Bounds on the lowest ²A₁ and ⁴B₂ levels of HeH₃²⁺ (T shape, R = 1.5 bohr)

Three electrons move in the continuum around fixed nuclei: H(2), H(3) and He are each a distance R from H(1), with H(2) and H(3) opposite and He at right angles to them, where R = 1.5. In atomic units Ĥ = h₁ + h₂ + h₃ + 1/r₁₂ + 1/r₁₃ + 1/r₂₃, with h = −∇²/2 − 1/r_H(1) − 1/r_H(2) − 1/r_H(3) − 2/r_He. Energies omit the nuclear repulsion, 2·1/1.5 + 2/1.5 + 2·2/2.121 + 1/3 ≈ 4.886. The point group is C2v, with H(1) at (0, 0, −0.60), H(2) at (0, 1.50, −0.60), H(3) at (0, −1.50, −0.60) and He at (0, 0, 0.90). In each of the sectors ²A₁ (totally symmetric) and ⁴B₂ (transforming like y), the levels are E₀ ≤ E₁ ≤ …, with each multiplet counted once. Enclose E₀.

Bounds are rounded outwards (lower ones and ρ down, upper ones up). Percentage gaps come from the printed numbers.

The simplest bound unites the centres. With the hydrogen-like g_A = −∇²/2 − 5/r_A, h = (1/5)g_H(1) + (1/5)g_H(2) + (1/5)g_H(3) + (2/5)g_He, so dropping the repulsion and filling each g's shells gives at least −28.125 for doublets (1s² 2s) and −18.75 for quartets (1s 2s 2p). The states of h below −0.59 are counted by the eigenvalues above 1 of its Birman–Schwinger kernel. Expanding that in 2024 Sturmians, with a bound on the rest, shows that eigenvalue number 30 is at most 0.977, so there are only 29: 12×a₁ + 7×b₂ + 7×b₁ + 3×a₂. Gaussian orbitals |i⟩ approximate those, and 4×a₁ + 2×b₂ + a₂ + 2×b₁ more allow for correlation. Bounds on their residuals prove h ≥ Σ eᵢ|i⟩⟨i| − 0.59(1 − P), where P projects on all 38. These are the main ones used below, with their radius about the centre of charge, their mean inverse distance from each kind of centre (which shows where they sit) and their e:

orbital | √⟨r²⟩ | ⟨1/r_H(1)⟩ | ⟨1/r_H(2)⟩ | ⟨1/r_He⟩ | e
1a₁ | 1.11 | 0.83 | 0.52 | 1.83 | −3.726
2a₁ | 1.41 | 1.14 | 0.68 | 0.93 | −2.665
1b₂ | 1.77 | 0.68 | 0.82 | 0.57 | −2.286
1b₁ | 1.84 | 0.63 | 0.47 | 0.64 | −1.854
3a₁ | 2.3 | 0.69 | 0.61 | 0.54 | −1.695
2b₂ | 2.3 | 0.48 | 0.51 | 0.59 | −1.420
4a₁ | 2.4 | 0.56 | 0.48 | 0.49 | −1.400
1a₂ | 2.7 | 0.43 | 0.43 | 0.41 | −1.216
3b₂ | 3.5 | 0.38 | 0.38 | 0.35 | −1.095

Without repulsion a configuration has its bare energy, the sum of its e. Bazley's projection restores part of the repulsion: by Cauchy–Schwarz, 1/r₁₂ is at least the operator that is (Q r₁₂ Q)⁻¹ on a set Q of orbital pairs and 0 elsewhere. One use of it is to split Ĥ into pairs, as half the sum of hᵢ + hⱼ + 2/rᵢⱼ. Each term is then above −5.315 (³A₁) as a triplet and −5.731 (¹A₁) as a singlet. That gives (3/4)(−5.315 − 5.731) ≥ −8.285 for doublets, which have on average 3/2 pairs of each kind, and (3/2)(−5.315) ≥ −7.973 for quartets, whose three pairs are all triplets. With the three projected repulsions kept together, a state with an electron outside P is only known to lie above the other two electrons' bound plus that electron's −0.59. That is a ceiling on the bounds, at −6.501 − 0.59 = −7.091 for doublets and −5.836 − 0.59 = −6.426 for quartets. With all pairs in Q, the sectors with the lowest bounds are:

sector | lowest configuration | bare | configurations | E₀ ≥
²A₁ | (1a₁)² 2a₁ | −3.726 − 3.726 − 2.665 = −10.117 | 4856 | −7.962
²B₂ | (1a₁)² 1b₂ | −3.726 − 3.726 − 2.286 = −9.738 | 4569 | −7.776
²B₁ | (1a₁)² 1b₁ | −3.726 − 3.726 − 1.854 = −9.306 | 4569 | −7.344
²A₂ | (1a₁)² 1a₂ | −3.726 − 3.726 − 1.216 = −8.668 | 4284 | ceiling
⁴B₂ | 1a₁ 2a₁ 1b₂ | −3.726 − 2.665 − 2.286 = −8.677 | 2118 | −7.174
⁴B₁ | 1a₁ 2a₁ 1b₁ | −3.726 − 2.665 − 1.854 = −8.245 | 2118 | −6.724
⁴A₁ | 1a₁ 2a₁ 3a₁ | −3.726 − 2.665 − 1.695 = −8.086 | 2132 | −6.667
⁴A₂ | 1a₁ 1b₂ 1b₁ | −3.726 − 2.286 − 1.854 = −7.866 | 2068 | −6.433

The next bare energies in ²A₁ are (1a₁)² 3a₁ at −9.147, 1a₁ (2a₁)² at −9.056 and (1a₁)² 4a₁ at −8.852. The next bare energies in ⁴B₂ are 1a₁ 2a₁ 2b₂ at −7.811, 1a₁ 1b₂ 3a₁ at −7.707 and 1a₁ 2a₁ 3b₂ at −7.486. With Q limited to pairs of the lowest orbitals (84 s in all), the ceiling and the first two levels' bounds are:

orbitals | ²A₁ ceiling | E₀ ≥ | E₁ ≥ | ⁴B₂ ceiling | E₀ ≥ | E₁ ≥
2 | −7.173 | −8.300 | −8.279 | −6.603 | −8.165 | −7.709
3 | −7.170 | −8.276 | −8.105 | −6.468 | −7.299 | −7.257
4 | −7.167 | −8.273 | −8.102 | −6.468 | −7.299 | −7.257
6 | −7.153 | −8.087 | −7.964 | −6.461 | −7.238 | −6.967
9 | −7.143 | −8.058 | −7.731 | −6.449 | −7.222 | −6.955
13 | −7.140 | −8.050 | −7.461 | −6.447 | −7.212 | −6.700
29 | −7.132 | −8.034 | −7.352 | −6.442 | −7.201 | −6.451
33 | −7.107 | −7.991 | −7.319 | −6.432 | −7.186 | −6.437
38 | −7.091 | −7.962 | −7.298 | −6.426 | −7.174 | −6.429

For a normalized ψ of K symmetrized correlated Gaussians, λ = ⟨Ĥ⟩ is an upper bound and r = (Ĥ − λ)ψ is the residual. If λ < ρ ≤ E₁, then (Ĥ − E₀)(Ĥ − ρ) ≥ 0, which gives Temple's E₀ ≥ λ − ‖r‖²/(ρ − λ). Even with half its kinetic energy, h is certified to stay above −6.2. So with T the electrons' kinetic energy and any s > 0, Ĥ + c ≥ (T + s)/2 for c = 18.6 + s/2. Dividing the product by Ĥ + c discounts the residual's short wavelengths, and gives the weighted bound E₀ ≥ λ − μ(ρ + c)/(ρ − λ) for a certified μ ≥ 2⟨r|(T + s)⁻¹|r⟩. Both norms are rounded up far enough to cover the rounding of λ.

²A₁ has ρ = −7.298, s = 5 and c = 21.1:

K | λ | ‖r‖² | μ | Temple's bound | weighted bound | seconds
2 | −7.613 | 7.57 | 0.262 | −31.7 | −19.093 | 0.3
4 | −7.694 | 5.89 | 0.165 | −22.6 | −13.445 | 0.7
8 | −7.770 | 5.02 | 0.109 | −18.5 | −10.958 | 1.5
16 | −7.815 | 3.28 | 0.0549 | −14.16 | −9.281 | 3.6
32 | −7.841 | 2.17 | 0.0195 | −11.84 | −8.337 | 11
64 | −7.849 | 1.51 | 0.00719 | −10.59 | −8.030 | 35
128 | −7.8525 | 0.782 | 0.00201 | −9.27 | −7.9026 | 130

In the last row ρ − λ = 0.5545, so the weighted bound subtracts 0.00201·13.802/0.5545 ≤ 0.0501.

⁴B₂ has ρ = −6.429, s = 5 and c = 21.1:

K | λ | ‖r‖² | μ | Temple's bound | weighted bound | seconds
2 | −6.902 | 6.28 | 0.251 | −20.2 | −14.688 | 0.3
4 | −7.023 | 4.56 | 0.117 | −14.70 | −9.913 | 0.6
8 | −7.087 | 3.67 | 0.0643 | −12.67 | −8.521 | 1.4
16 | −7.117 | 2.55 | 0.0259 | −10.83 | −7.670 | 3.8
32 | −7.129 | 1.63 | 0.00944 | −9.46 | −7.327 | 11
64 | −7.1332 | 0.814 | 0.00290 | −8.29 | −7.1937 | 36
128 | −7.1343 | 0.463 | 0.000759 | −7.791 | −7.1501 | 130

In the last row ρ − λ = 0.7053, so the weighted bound subtracts 0.000759·14.671/0.7053 ≤ 0.0158.

Here are the lower bounds together. In brackets is each one's gap to the best upper bound, relative to the ionization energy (the ion's ground energy, from a separate trial function, less this level's upper bound: −6.431 + 7.852 = 1.421 for ²A₁) and the mean electron repulsion (1.422 for ⁴B₂).

method | ²A₁ | ⁴B₂
united centres | −28.125 (1427%) | −18.75 (817%)
bare | −10.117 (159%) | −8.677 (108%)
pairs | −8.285 (30%) | −7.973 (59%)
Bazley, 38 orbitals | −7.962 (7.7%) | −7.174 (2.8%)
Temple | −9.27 (100%) | −7.791 (46%)
weighted | −7.9026 (3.5%) | −7.1501 (1.1%)
E₀ ∈ | [−7.9026, −7.8525] | [−7.1501, −7.1343]

⁴B₂ − ²A₁ is in [0.7024, 0.7683], and the first row whose bound on ⁴B₂ proves that order is "Bazley, 38 orbitals". Adding at least 4.885 for the centres puts ²A₁ above −3.018, at least 0.329 above separated ground-state He + H + H⁺ + H⁺ (at most −(2 − 5/16)² − 1/2 ≤ −3.347, by a screened 1s² trial function). Adding at least 4.885 for the centres puts ⁴B₂ above −2.266, at least 0.734 above separated ground-state He⁺ + H + H + H⁺ (−2 − 1/2 − 1/2 = −3). The lowest doublet is ²A₁, as the same methods give ²B₂ ≥ −7.776, ²B₁ ≥ −7.344 and at least −7.091 in every other sector. The lowest quartet is ⁴B₂, as the same methods give ⁴B₁ ≥ −6.724, ⁴A₁ ≥ −6.667 and ⁴A₂ ≥ −6.433. The last trial functions have these means, which are not bounds (Σ runs over the electrons or their pairs, and equivalent centres are averaged):

state | kinetic energy | r₁₂ | Σ1/rᵢⱼ | Σ1/r_H(1) | Σ1/r_H(2) | Σ1/r_He
²A₁ | 3.980 | 1.96 | 1.976 | 2.601 | 1.762 | 3.842
⁴B₂ | 4.131 | 2.41 | 1.422 | 2.389 | 2.018 | 3.131